Densest packings on the trillium lattice that avoid given separations

The infinite trillium lattice has sites (2,1,−1), (0,0,0), (−1,2,1), (1,−1,2), repeated with periods (4,0,0), (0,4,0) and (0,0,4), with metric R² = x² + y² + z². Each site has an occupation n = 0 or 1. Pairs fall into symmetry classes, and no two particles may form a pair of an excluded class.

class | R² | example | pairs per site
1 | 6 | (2,1,−1) to (0,0,0) | 3
2 | 14 | (0,0,0) to (3,2,1) | 6
3 | 16 | (0,0,0) to (4,0,0) | 3
5 | 30 | (0,0,0) to (−5,2,1) | 6
7′ | 38 | (6,1,−1) to (0,0,0) | 3

Bound the greatest density θ of this hard-core gas, over all configurations, when the excluded classes are {2, 5}, {1, 2, 5}, {1, 2, 3, 5} or {1, 2, 3, 5, 7′}.

An inequality that holds in every state of a small cluster can be averaged over all the cluster's symmetry images. That makes it a linear constraint on θ = ⟨n⟩ and on each class's P = ⟨nᵢnⱼ⟩ in any configuration, periodic or not. Below, a, b, c, … are the values on a cluster's sites, in order, and brackets give the classes of their pairs.

Excluding {2, 5}.
On the pair a (0,0,0), b (3,2,1) [excluded], ⟨(1−a)(1−b)⟩ = 1 − 2θ ≥ 0. Hence θ ≤ 1/2.
On the equilateral triangle a (1,3,−2), b (0,0,0), c (3,2,1) [all pairs excluded], only one particle fits, so 1 − 3θ ≥ 0. Hence θ ≤ 1/3.
On the tetrahedron a (0,0,0), b (4,0,0), c (−1,2,1), d (1,−1,2) [bc, bd, cd excluded; ac, ad in a further class 1, with R² = 6; ab in a further class 3, with R² = 16], the integer N = b+c+d−a has ⟨N⟩ = 2θ and ⟨N²⟩ = 4θ − 4P₁ − 2P₃, so N(N−1) ≥ 0 gives θ − 2P₁ − P₃ ≥ 0. On a (2,−3,−1), b (0,0,0), c (4,0,0), d (3,2,1), e (1,−1,2) [ab, ac, ad, ae, bd, ce, de excluded; be, cd in 1; bc in 3], N = a+b+c+d+e has ⟨N⟩ = 5θ and ⟨N²⟩ = 5θ + 4P₁ + 2P₃, so (N−1)(N−2) ≥ 0 gives 1 − 5θ + 2P₁ + P₃ ≥ 0. Adding these two cancels P₁ and P₃ and leaves 1 − 4θ ≥ 0. Hence θ ≤ 1/4.
With particles only where x ≡ 0 mod 4 (4-site cell, space group R32), θ = 1/4 is attained.

Excluding {1, 2, 5}. The bound θ ≤ 1/4 still holds.
With the same packing, θ = 1/4 is attained.

Excluding {1, 2, 3, 5}.
On (0,0,0), (4,4,0), (2,1,3) [ac excluded; bc in a further class 4, with R² = 22; ab in a further class 6′, with R² = 32], (a−b+c)(a−b+c−1) ≥ 0 gives θ − P₄ − P₆′ ≥ 0. On a (2,1,−1), b (0,0,0), c (4,0,0), d (3,−2,1), e (−1,2,1), f (3,2,1), g (1,−1,2), k (1,3,2), l (2,1,3) [ab, ac, ad, ae, af, ag, ak, al, bc, bd, be, bf, bg, bk, bl, cd, ce, cf, cg, cl, df, dg, dk, dl, ef, eg, ek, el, fg, fk, fl, gk, gl, kl excluded; ck in 4; de in 6′], N = a+b+c+d+e+f+g+k+l has ⟨N⟩ = 9θ and ⟨N²⟩ = 9θ + 2P₄ + 2P₆′, so (N−1)(N−2) ≥ 0 gives 1 − 9θ + P₄ + P₆′ ≥ 0. Adding these two cancels P₄ and P₆′ and leaves 1 − 8θ ≥ 0. Hence θ ≤ 1/8.
With particles only where x + y − z ≡ 2 mod 8 (8-site cell, space group R32), θ = 1/8 is attained.

Excluding {1, 2, 3, 5, 7′}. The bound θ ≤ 1/8 still holds.
With the same packing, θ = 1/8 is attained.

excluded classes | sites in the largest cluster that the bound uses | upper bound | packing's density | gap relative to that density
{2, 5} | 5 | 1/4 | 1/4 | 0
{1, 2, 5} | 5 | 1/4 | 1/4 | 0
{1, 2, 3, 5} | 9 | 1/8 | 1/8 | 0
{1, 2, 3, 5, 7′} | 9 | 1/8 | 1/8 | 0